Spectral gap of a quantum graph with ten vertices and twelve wires

The wires are AG, BE, FG, GJ of length 1; AC, BD, CD, DF, EH of length 2; AB, CE of length 3; FI of length 4. The Hamiltonian is −d²/dx², with ψ continuous and outgoing slopes that add up to zero at each vertex, so λ₁ = 0. Bound the gap λ₂. How far does it rise when two vertices are merged?

Bounds are rounded outwards (lower ones down, upper ones up). Percentages and ratios come from the printed bounds.

Cutting EH, FI or GJ disconnects the graph, so rearrangement compares it only with an interval of the same length 24 (Nicaise): λ₂ ≥ π²/576 ≥ 0.0171.

From above, take ψ linear on each wire, with A = 0, B = −3, C = −2, D = −1, E = −4, F = 3, G = 2, H = −5, I = 10, J = 2.

wire | ℓ | ∫ψ′² | ∫ψ | ∫ψ²
AB | 3 | 3 | −9/2 | 9
AC | 2 | 2 | −2 | 8/3
AG | 1 | 4 | 1 | 4/3
BD | 2 | 2 | −4 | 26/3
BE | 1 | 1 | −7/2 | 37/3
CD | 2 | 1/2 | −3 | 14/3
CE | 3 | 4/3 | −9 | 28
DF | 2 | 8 | 2 | 14/3
EH | 2 | 1/2 | −9 | 122/3
FG | 1 | 1 | 5/2 | 19/3
FI | 4 | 49/4 | 26 | 556/3
GJ | 1 | 0 | 2 | 4
all | 24 | 427/12 | −3/2 | 923/3

With its mean removed, λ₂ ≤ (427/12)/(923/3 − (−3/2)²/24) = 3416/29527 ≤ 0.1157.

On all such functions, ∫ψ′² − 0.114∫ψ² has the diagonal (1.605, 1.605, 1.067, 1.272, 1.605, 1.484, 2.886, 0.424, 0.098, 0.962) and the off-diagonals −1.019 for ℓ = 1, −0.538 for ℓ = 2, −0.3903 for ℓ = 3 and −0.326 for ℓ = 4. Of its pivots 1.61, 1.51, 0.876, 0.690, −0.019, 16.3, 6.58, 0.479, 0.013, 0.020, one is negative, so these functions' gap exceeds 0.114. The rest of a general ψ vanishes at the vertices, adds its energy without a cross term, and costs at least π²/16. By Cauchy–Schwarz, 1/λ₂ ≤ 1/0.114 + 16/π², so λ₂ ≥ 0.09621. Dividing the wires into equal elements, the same two arguments give:

length | nodes | lower | upper | width/upper | time
1 | 22 | 0.1024 | 0.1036 | 1.2% | 2 ms
1/2 | 46 | 0.10261 | 0.10289 | 0.27% | 4 ms
1/4 | 94 | 0.102649 | 0.102716 | 0.065% | 9 ms
1/8 | 190 | 0.102657 | 0.102675 | 0.018% | 30 ms

On a wire of length ℓ, a solution of energy k² is fixed by its end values, which allows an exact count. The number of levels below k² is Σ⌊kℓ/π⌋ plus the number of negative Gaussian pivots of the vertex matrix with diagonal Σ cot kℓ and off-diagonals −1/sin kℓ.

Here every kℓ is below π, so only the pivots count.

k | pivots, A to J | count
0.3204 | 5.05, 4.76, 2.79, 2.26, 0.214, −7.75, 31.2, 1.63, 0.031, 0.0028 | 1
0.32041 | 5.05, 4.76, 2.79, 2.26, 0.214, −7.77, 31.2, 1.63, 0.030, −0.00096 | 2

The count alone gives 0.1026561 ≤ λ₂ ≤ 0.1026626, and its lower bound is 6.0 times the first one. The elements' best lower bound is sharper, so in all 0.102657 ≤ λ₂ ≤ 0.1026626.

Merging is one constraint, so the new gap lies between λ₂ and λ₃. The same count gives λ₃ ≤ 0.2584, and is repeated for eight of the 45 pairs, starting where the trial ψ differs most.

merged | trial ψ at its vertices | new λ₂ ≥ | new λ₂ ≤ | change of midpoint
H with I | −5, 10 | 0.23194 | 0.23195 | +126%
F with H | 3, −5 | 0.13555 | 0.13556 | +32%
H with J | −5, 2 | 0.11846 | 0.11847 | +15%
B with J | −3, 2 | 0.11774 | 0.11775 | +15%
D with H | −1, −5 | 0.11169 | 0.11170 | +8.8%
D with J | −1, 2 | 0.10713 | 0.10714 | +4.4%
C with E | −2, −4 | 0.10703 | 0.10704 | +4.3%
F with G | 3, 2 | 0.11013 | 0.11014 | +7.3%

Among these, the largest rise is 126%, for H with I.